The transverse-field Ising model on a fan of 4 triangles, at Γ = 1.5

With Pauli matrices on 6 sites, H = C − Γ Σ Xᵢ and C = Σ J ZᵢZⱼ over 9 bonds:
J = 2 on 2–3, 2–6, 3–4, 4–6
J = 1 on 1–2, 4–5
J = −1 on 1–6, 3–6, 5–6
Bound the lowest energy E₀.

Bounds are rounded outwards (lower ones down, upper ones up), and the values g(b) are rounded down before they are summed. Errors come from the printed bounds.

C is least, −13, in 2 configurations, such as {2,4} down. So −13 − 6×1.5 = −22 ≤ E₀ ≤ −13. Give each site half of its bonds' energy, of size at most ½Σ|J|. Xᵢ anticommutes with that, so E₀ ≥ −2×√(1.5² + 1²) − 3×√(1.5² + 2.5²) − √(1.5² + 3.5²) ≥ −16.160.

No off-diagonal element is positive, so E₀ ≥ min Hψ/ψ over configurations, for any ψ > 0 (Barta). Take ψ = r^(C/2) with r = 0.752. If flipping site i raises C by 2bᵢ, then Hψ/ψ = Σ g(bᵢ) with g(b) = −b/2 − 1.5×0.752ᵇ, which is at least −3.704 at b = 7, −2.861 at 5, −2.138 at 3, −1.849 at 2, −1.628 at 1, −1.5 at 0, −1.495 at −1, −1.653 at −2, −2.028 at −3, −3.738 at −5, −7.53 at −7. The worst configuration at each value of C:
C | configurations | down spins of the worst | Hψ/ψ
−13 | 2 | {2,4} | g(7) + 3g(5) + 2g(2) ≥ −15.985
−9 | 4 | {1,2,4} | 3g(5) + g(3) + g(2) + g(−2) ≥ −14.223
−5 | 2 | {1,2,4,5} | g(5) + 3g(3) + 2g(−2) ≥ −12.581
−3 | 10 | {2} | g(5) + g(3) + g(2) + g(1) + g(0) + g(−5) ≥ −13.714
−1 | 8 | {2,3} | g(2) + 2g(1) + g(0) + 2g(−1) ≥ −9.595
1 | 20 | {1,3,5} | g(3) + 2g(1) + 2g(0) + g(−7) ≥ −15.924
3 | 8 | {1,2,3,5} | g(1) + g(0) + 2g(−1) + g(−2) + g(−3) ≥ −9.799
5 | 2 | {1…5} | g(1) + 2g(−1) + 2g(−2) + g(−5) ≥ −11.662
7 | 8 | {} | 2g(0) + g(−1) + g(−3) + 2g(−5) ≥ −13.999
So Barta's bound is E₀ ≥ −15.985.

The eigenvector certifies −14.91987 ≤ E₀ ≤ −14.91986. It has mean X ≈ 0.43, and weight ≈ 0.72 on the 2 minima of C. Optimized Barta and Rayleigh bounds, with sizes counted after symmetry, and errors from that upper end relative to the 1.91986 that it gains below −13:
  log ψ ∝ C (1 parameter): −15.976 (55%) and −14.732 (9.8%)
  a weight per bond (5 parameters): −15.409 (25%) and −14.780 (7.3%)
  + ZᵢZⱼ at distance 2 (9 parameters): −15.103 (9.5%) and −14.875 (2.3%)
  + any function of each bᵢ (16 parameters): −14.931 (0.58%) and −14.91925 (0.032%)
Minimizing ⟨H⟩ subject only to ⟨O†O⟩ ≥ 0 needs no enumeration. It gives −15.183 (14%; 31 moments) with O spanned by 1 and single Paulis, −15.183 (14%; 56 moments) with bond ZZ too and −14.9282 (0.43%; 237 moments, 0.1 s) with all bond strings.

The two simple lower bounds at other fields, each retuned:
Γ | anticommutation ≥ | r | Barta ≥ | E₀ ≤
0.25 | −13.11 | 0.57 | −13.22 | −13.05
1 | −14.55 | 0.703 | −14.59 | −13.85
3 | −22.65 | 0.841 | −21.93 | −20.60
10 | −61.62 | 0.9495 | −61.15 | −60.57